12 repelling beads joined by 11 springs into a tree

Classical beads a to l move in three dimensions. Each of the springs ab, bc, cd, de, di, dj, dk, dl, ef, eg, eh has the energy r²/2, and each of the 66 pairs of beads adds −ln r, r being their distance. Springs can cross. Enclose the lowest energy E₀.

Bounds are rounded outwards (lower ones down, upper ones up), the best c down, and energies in other dimensions up. Unless stated otherwise, gaps come from the printed bounds.

For any w > 0, −ln r ≥ m(w) − wr²/2 with m = (1 + ln w)/2, and equality at w = 1/r². Giving each pair a weight w leaves Σ m(w) plus a quadratic form in the positions, with the matrix Ω = L − L(w), where L is the springs' graph Laplacian and L(w) that of the weights. So Ω ⪰ 0 proves E₀ ≥ Σ m(w).

Equal weights. The degrees are 1, 2, 2, 6, 4, 1, 1, 1, 1, 1, 1, 1, and det(λ − L) = λ(λ − 1)⁵(λ⁶ − 17λ⁵ + 102λ⁴ − 264λ³ + 285λ² − 107λ + 12). Its lowest nonzero root, 0.20216, must cover the eigenvalue 12w of L(w), so w = 0.01684 (rounded down) and E₀ ≥ −101.78.

Paths. There are 11, 23, 21, 8, 3 pairs at graph distances D = 1, 2, 3, 4, 5. Try w = c/D². By Cauchy–Schwarz a pair's r² is at most D times the sum of r² along a shortest path, so it loads each spring there by c/D, shared equally among such paths. The loads, divided by c, are
de: 1 + 8/2 + 16/3 + 4/4 + 3/5 = 11.9333
cd: 1 + 6/2 + 9/3 + 8/4 + 3/5 = 9.6
bc: 1 + 2/2 + 6/3 + 8/4 + 3/5 = 6.6
di dj dk dl: 1 + 5/2 + 4/3 + 1/4 = 5.0833
ef eg eh: 1 + 3/2 + 5/3 + 1/4 + 1/5 = 4.6167
ab: 1 + 1/2 + 1/3 + 5/4 + 3/5 = 3.6833
Loads up to 1 keep Ω ⪰ 0, so c ≈ 0.08380. The unrounded c gives m ≈ −0.73967, −1.43281, −1.83828, −2.12596, −2.34911 and E₀ ≥ −103.75. Testing Ω directly allows c = 0.1458, for −85.48.

Free weights. E is convex in the Gram matrix of the beads, so its minimum in 11 dimensions is easy to find, and its unrounded distances give the best w, here rounded down.
pairs | D | r | w | m | r in 3D
ab | 1 | 1.721 | 0.337 | −0.0438 | 1.72
bc | 1 | 2.627 | 0.144 | −0.4690 | 2.63
cd | 1 | 3.643 | 0.0753 | −0.7931 | 3.64
de | 1 | 4.342 | 0.053 | −0.9687 | 4.35
di dj dk dl | 1 | 1.801 | 0.308 | −0.0888 | 1.80
ef eg eh | 1 | 1.919 | 0.271 | −0.1528 | 1.92
ac | 2 | 4.348 | 0.0528 | −0.9706 | 4.35
bd | 2 | 6.270 | 0.0254 | −1.3365 | 6.27
ce | 2 | 7.985 | 0.0156 | −1.5802 | 7.99
ci cj ck cl | 2 | 3.888 | 0.0661 | −0.8583 | 3.88
df dg dh | 2 | 5.887 | 0.0288 | −1.2737 | 5.90
ei ej ek el | 2 | 4.875 | 0.042 | −1.0850 | 4.88
fg fh gh | 2 | 2.281 | 0.192 | −0.3251 | 2.27
ij ik il jk jl kl | 2 | 2.924 | 0.116 | −0.5771 | 2.53–3.57
ad | 3 | 7.991 | 0.0156 | −1.5802 | 7.99
be | 3 | 10.612 | 0.00887 | −1.8625 | 10.62
bi bj bk bl | 3 | 6.336 | 0.0249 | −1.3464 | 6.33
cf cg ch | 3 | 9.472 | 0.0111 | −1.7504 | 9.48
fi fj fk fl gi gj gk gl hi hj hk hl | 3 | 6.332 | 0.0249 | −1.3464 | 5.96–6.70
ae | 4 | 12.333 | 0.00657 | −2.0126 | 12.34
ai aj ak al | 4 | 8.002 | 0.0156 | −1.5802 | 8.00
bf bg bh | 4 | 12.079 | 0.00685 | −1.9918 | 12.09
af ag ah | 5 | 13.791 | 0.00525 | −2.1248 | 13.80
Ω has the diagonal 0.51, 1.365, 1.415, 4.512, 2.935, 0.193, 0.193, 0.193, 0.121, 0.121, 0.121, 0.121, and exact elimination finds only the positive pivots 0.510, 0.502, 0.175, 0.343, 1.31, 0.001, 0.001, 0.001, 0.004, 0.003, 0.002. So E₀ ≥ −73.93. Weights of 14 digits (0.02 s) give −73.86, and with the best of 150 descents in 3D,
−73.86 ≤ E₀ ≤ −73.66.

Relative to the spring energy, which the virial theorem fixes at 33, the gap is 85% with equal weights, 91% with paths, 36% with the best c and 0.61% with free weights. The relaxed optimum spans 6 dimensions (numerically), with Σx² = 233, 4.27, 4.27, 4.27, 2.60, 2.60 along its principal axes. The trial has Σx² = 234, 8.96, 8.96. Of the gap, from unrounded values, under 0.1% is the quadratic form Ω, and the tangents lose over 99.9%, led by the rows of ij (89.2%) and fi (10.7%). The best energies found in 1D (−52.82) and in 2D (−72.48) obey the same bound.